Lowest energy at 4 flux quanta per cell in an oblique lattice with plane group p2

A spinless charge in the infinite plane has H = (−i∇ − A)² + V, with

V = −0.2 C₁ + 0.1 C₂ + 0.2 C₃
C₁ = cos x
C₂ = cos y
C₃ = cos(x − y)

The coordinates are the phases bᵢ·r of the cell's reciprocal basis, so ∇² = ∂x² + 0.5∂x∂y + 2∂y², with energies in units of ħ²b₁²/2m. Reciprocal vectors G = (h, j) have integer entries, and |G|² = h² + 0.5hj + 2j². Lengths are in units of 1/b₁. The field B = curl A is uniform, and B times the cell's area is 2π × 4. Bound the bottom E₀ of the spectrum.

Bounds are rounded outwards (lower ones down, upper ones up) unless marked ≈, and the factors exp(−X/2) and √(1 − exp(−X)) below are rounded up. Percentages come from the printed numbers.

The cell's area is 4π²/√1.9375, so B ≈ 0.8861372, and without V the Landau levels are (2n + 1)B. Term by term, V ≥ v = −(0.2×1 + 0.1×1 + 0.2×1) = −0.5. Hence E₀ ≥ B + v ≥ 0.386. By the diamagnetic inequality, E₀ is also at least its value with no field, which plane waves put above −0.033. To mix the two, let K = (−i∇ − A)² ≥ B and write H = 0.9K + (0.1K + V). The bracket is at least the bottom of −0.1∇² + V, which plane waves put above −0.236. So E₀ ≥ 0.9B − 0.236 ≥ 0.561, better than either.

Let P project on the lowest Landau level. It turns a wave exp(iG·r) into exp(−X/2) times a unitary, with X = |G|²/2B. These are the waves of V and V²:

wave | G² | sum of coefficients' sizes ≤ | X | exp(−X/2) ≤
C₁ | 1 | 1 | 0.564 | 0.755
C₂ | 2 | 1 | 1.13 | 0.569
C₃ | 2.5 | 1 | 1.411 | 0.494
C₄ = cos(x + y) | 3.5 | 1 | 1.975 | 0.373
C₅ = cos 2x | 4 | 1 | 2.26 | 0.324
C₆ = cos(2x − y) | 5 | 1 | 2.8212 | 0.244
C₇ = cos(x − 2y) | 8 | 1 | 4.51 | 0.105
C₈ = cos 2y | 8 | 1 | 4.51 | 0.105
C₉ = cos(2x − 2y) | 10 | 1 | 5.64 | 0.060

So ‖PVP‖ ≤ 0.2×0.755 + 0.1×0.569 + 0.2×0.494 = 0.3067. Each wave leaks out of the level with amplitude √(1 − exp(−X)), so the squared coupling to higher levels is at most (0.2×0.657 + 0.1×0.823 + 0.2×0.87)² ≤ 0.151. It's also at most ‖PV²P‖, and
V² = 0.045 + 0.02 C₁ − 0.04 C₂ − 0.02 C₃ − 0.02 C₄ + 0.02 C₅ − 0.04 C₆ + 0.02 C₇ + 0.005 C₈ + 0.02 C₉
makes that at most 0.045 + 0.02×0.755 + 0.04×0.569 + 0.02×0.494 + 0.02×0.373 + 0.02×0.324 + 0.04×0.244 + 0.02×0.105 + 0.005×0.105 + 0.02×0.06 ≤ 0.121. The two blocks of H are at least B − 0.3067 ≥ 0.5794 and 3B + v ≥ 2.1584. The 2×2 matrix with that diagonal and squared coupling 0.121 gives E₀ ≥ 0.506, which is no improvement. From above, the level's Gaussian state damps each wave by exp(−X). Centred at (0, 1)π, where C₁ ≈ 1.00, C₂ ≈ −1.00 and C₃ ≈ −1.00, it gives E₀ ≤ 0.692.

The unitaries for (1, 0) and (0, 1) commute up to exp(±2πi × 1/4), so they reduce to 4×4 clock and shift matrices, times phases exp(iθ₁) and exp(iθ₂). Now let P keep N levels. At each θ, Ritz's method gives an upper bound. Any E < (2N + 1)B + v is a lower one if no eigenvalue falls below it on subtracting [PV²P − (PVP)²]/[(2N + 1)B + v − E] (Schur). The best state's energy is stationary in θ, so a grid of half-spacing δ misses it by at most ½Σ|V(G)|(|h| + |j|)²δ² ≈ 0.550δ², an allowance that the lower bounds include.

N | (2N + 1)B + v | E₀ ≥ | E₀ ≤ | width/(B − E₀) | allowance for θ | time
1 | 2.16 | 0.655 | 0.683 | 13% | 0.00012 | 0.7 s
2 | 3.93 | 0.6639 | 0.6692 | 2.4% | 0.00012 | 0.5 s
4 | 7.48 | 0.66500 | 0.66524 | 0.11% | 1.3×10⁻⁵ | 1.1 s
8 | 14.56 | 0.665022 | 0.665037 | 0.0068% | 1.3×10⁻⁵ | 2.0 s

So 0.665022 ≤ E₀ ≤ 0.665037, and the lattice lowers the energy by between 0.221100 and 0.221116. The lowest level's upper bound alone finds 92% of the proved 0.221100. At other fields:

flux quanta | B | E₀ | B − E₀
0 | 0 | [−0.033, −0.032] | [0.032, 0.033]
2 | 0.4431 | [0.292, 0.294] | [0.149, 0.152]
4 | 0.8861372 | [0.665022, 0.665037] | [0.221100, 0.221116]
8 | 1.7723 | [1.453, 1.454] | [0.318, 0.320]